Electrons at fillings 1/7, 3/10 and 1/2 of graphene's N = 1 Landau level, with softened Coulomb repulsion

Spin-polarized electrons on the infinite plane are confined to graphene's N = 1 Landau level, with ν particles per flux quantum. Lengths are in magnetic lengths ℓ, and energies in e²/ℓ. The Coulomb law is softened over a length 1. The pair potential is v(r) = 1/√(r² + 1), with transform v̂(k) = 2π exp(−k)/k. The level's form factor is F = 1 − (1/4)x, with x = k². We bound ε, the least interaction energy per particle less the uniform mean field, in this projected model.

Bounds are rounded outwards: lower ones and their terms down, and upper ones (the trial states' energies) up. Gaps and percentages come from the printed numbers.

The guiding centres Rⱼ have a structure factor s = ⟨|Σⱼ exp(ik·Rⱼ)|²⟩/N ≥ 0, averaged over angles and without the mean density's peak. Write x = k² and [f] = ∫s f exp(−x/2) dx. A particle has on average aₘ = 2ν − 2(−1)ᵐ + [Lₘ] ≥ 0 partners of relative angular momentum m, with Laguerre's Lₘ(x). The statistics make aₘ = 0 for even m. With U = (1 − (1/4)x)² v̂/(4π), ε = ε₀ + [U]/2, where ε₀ = −½∫U exp(−x/2) dx = −0.2673999, rounded down. Since s ≥ 0, any W ≤ U has [W] ≤ [U]. A certificate is a W whose moment the constraints bound from below. Interval arithmetic proves each inequality for all x > 0.

Those are the pair constraints. For three-fermion operators O, ⟨O†O + OO†⟩ ≥ 0 gives matrix conditions on the same unknowns. T2 is for a pair with odd m and a hole with angular momentum j about it, up to some m + j. Its diagonal is aₘ/4 + [ψ] ≥ 1, where ψ = 2(i!/(i + l)!) xˡ Lᵢ⁽ˡ⁾(x)² exp(−x/2), i = min(m, j) and l = |m − j|. T1 is for three particles, up to some total angular momentum, and starts with 3a₁ + a₃ ≥ 16 − 16/(3ν).

ν = 1/7.
W = 0.1447L₀ + 0.0848L₁ + 0.0451L₂ + 0.0226L₃ + 0.0093L₄ + 0.0033L₅ = 0.3098 − 0.2965x + 0.2017x²/2 − 0.0928x³/6 + 0.0258x⁴/24 − 0.0033x⁵/120 ≤ U

x | 0.5 | 1.3 | 2 | 5.1 | 7 | 13.1
U | 0.2669 | 0.0639 | 0.0215 | 0.0018 | 0.0075 | 0.0192
W | 0.1849 | 0.0638 | 0.0128 | 0.0015 | −0.0102 | 0.0114

So [W] = 0.1768 − 0.6196ν + 0.0848a₁ + 0.0226a₃ + 0.0033a₅, and ε ≥ −0.26740 + 0.04414 = −0.22326.

ν = 3/10. Use T2 for m = 1 and j = 2, with ψ = x(2 − x)² exp(−x/2). The optimum with pair constraints alone violates it, with a₁/4 + [ψ] = 0.909.
W = 0.06095L₀ + 0.031775L₁ + 0.00768L₂ + 0.00094L₃ + 0.0099ψ = 0.101345 − 0.049955x + 0.0105x²/2 − 0.00094x³/6 + 0.0099ψ ≤ U

x | 0.5 | 1 | 2.2 | 4 | 6.7 | 10 | 13.8
U | 0.2669 | 0.1035 | 0.0155 | 0 | 0.0066 | 0.0151 | 0.0197
W | 0.0863 | 0.0625 | 0.0155 | −0.0031 | 0.0066 | 0.0128 | 0.0192

So [W] = 0.08173 − 0.20269ν + 0.0293a₁ + 0.00094a₃ + 0.0099(a₁/4 + [ψ] − 1), and ε ≥ −0.26740 + 0.01046 = −0.25694.

ν = 1/2.
W = 0.00349L₀ − 0.00111L₂ − 0.00134L₄ + 0.00051L₆ + 0.00023L₇ = 0.00178 + 0.00291x + 0.00333x²/2 − 0.01289x³/6 + 0.01436x⁴/24 − 0.00789x⁵/120 + 0.00212x⁶/720 − 0.00023x⁷/5040 ≤ U

x | 0.5 | 1 | 2 | 3.6 | 6.6 | 10 | 15 | 24.5
U | 0.2669 | 0.1035 | 0.0215 | 0.0004 | 0.0063 | 0.0151 | 0.0203 | 0.0188
W | 0.0034 | 0.0047 | 0.0047 | 0.0004 | 0.0063 | −0.0545 | −0.7269 | −0.3467

So [W] = 0.00264 − 0.00356ν + 0.00023a₇, and ε ≥ −0.26740 + 0.00043 = −0.26697.

Upper bounds come from Hartree–Fock states. Uniform occupation gives νε₀, and each density wave adds its direct energy less its exchange.

State | ν = 1/7 | ν = 3/10 | ν = 1/2
uniform occupation | −0.0381 | −0.0802 | −0.1336
stripes | −0.1766 (period 6.1) | −0.2137 (period 4.8) | −0.2334 (period 4.5)
triangular Wigner crystal | −0.2084 | −0.2349 | −0.2394
triangular crystal of 2-particle bubbles | −0.1396 | −0.2134 | −0.2382
triangular crystal of 3-particle bubbles | – | −0.1813 | −0.2313

Optimized lower bounds follow, first from the pair constraints up to a given m, and last with one group of them left out.

Constraints | ν = 1/7 | ν = 3/10 | ν = 1/2 | Time
s ≥ 0 alone | −0.2674 | −0.2674 | −0.2674 | –
m ≤ 1 | −0.2569 | −0.2643 | −0.2674 | 0.03 s
m ≤ 3 | −0.2341 | −0.2583 | −0.2674 | 0.04 s
m ≤ 5 | −0.2232 | −0.2580 | −0.2674 | 0.05 s
m ≤ 7 | −0.2188 | −0.2576 | −0.2670 | 0.06 s
m ≤ 11 | −0.2171 | −0.2575 | −0.2670 | 0.1 s
m ≤ 15 | −0.2171 | −0.2574 | −0.2670 | 0.09 s
m ≤ 19 | −0.2170 | −0.2573 | −0.2670 | 0.1 s
pairs and T1 to 15 | −0.2170 | −0.2573 | −0.2616 | 0.2 s
pairs and T2 to 4 | −0.2170 | −0.2568 | −0.2665 | 0.1 s
pairs and T2 to 10 | −0.2170 | −0.2535 | −0.2603 | 0.3 s
pairs and T1 to 15 and T2 to 16 | −0.2168 | −0.2514 | −0.2594 | 1.4 s
m ≤ 19 without the statistics' zeros | −0.2170 | −0.2576 | −0.2673 | –
m ≤ 19 without aₘ ≥ 0 | −0.2667 | −0.2668 | −0.2670 | –

With gaps relative to the best trial state's gain over uniform occupation:
At ν = 1/7, −0.2168 ≤ ε ≤ −0.2084 (4.9%); T1 and T2 close 2.3% of the gap that pairs leave.
At ν = 3/10, −0.2514 ≤ ε ≤ −0.2349 (11%); T1 and T2 close 26% of the gap that pairs leave.
At ν = 1/2, −0.2594 ≤ ε ≤ −0.2394 (19%); T1 and T2 close 28% of the gap that pairs leave.

The first amplitudes at the relaxations' optima are uncertified, and 0 means under 0.0005. They're left out for ν = 1/2.

m | 1 | 3 | 5 | 7
pseudopotential Vₘ | 0.380 | 0.272 | 0.217 | 0.185
ν = 1/7: aₘ with pair constraints | 0 | 0 | 0 | 0
with T1 and T2 | 0 | 0 | 0 | 0
in the best trial state | 0 | 0.01 | 0.10 | 0.39
ν = 3/10: aₘ with pair constraints | 0 | 0 | 3.73 | 2.56
with T1 and T2 | 0 | 0.91 | 2.24 | 1.05
in the best trial state | 0.17 | 1.05 | 1.92 | 1.68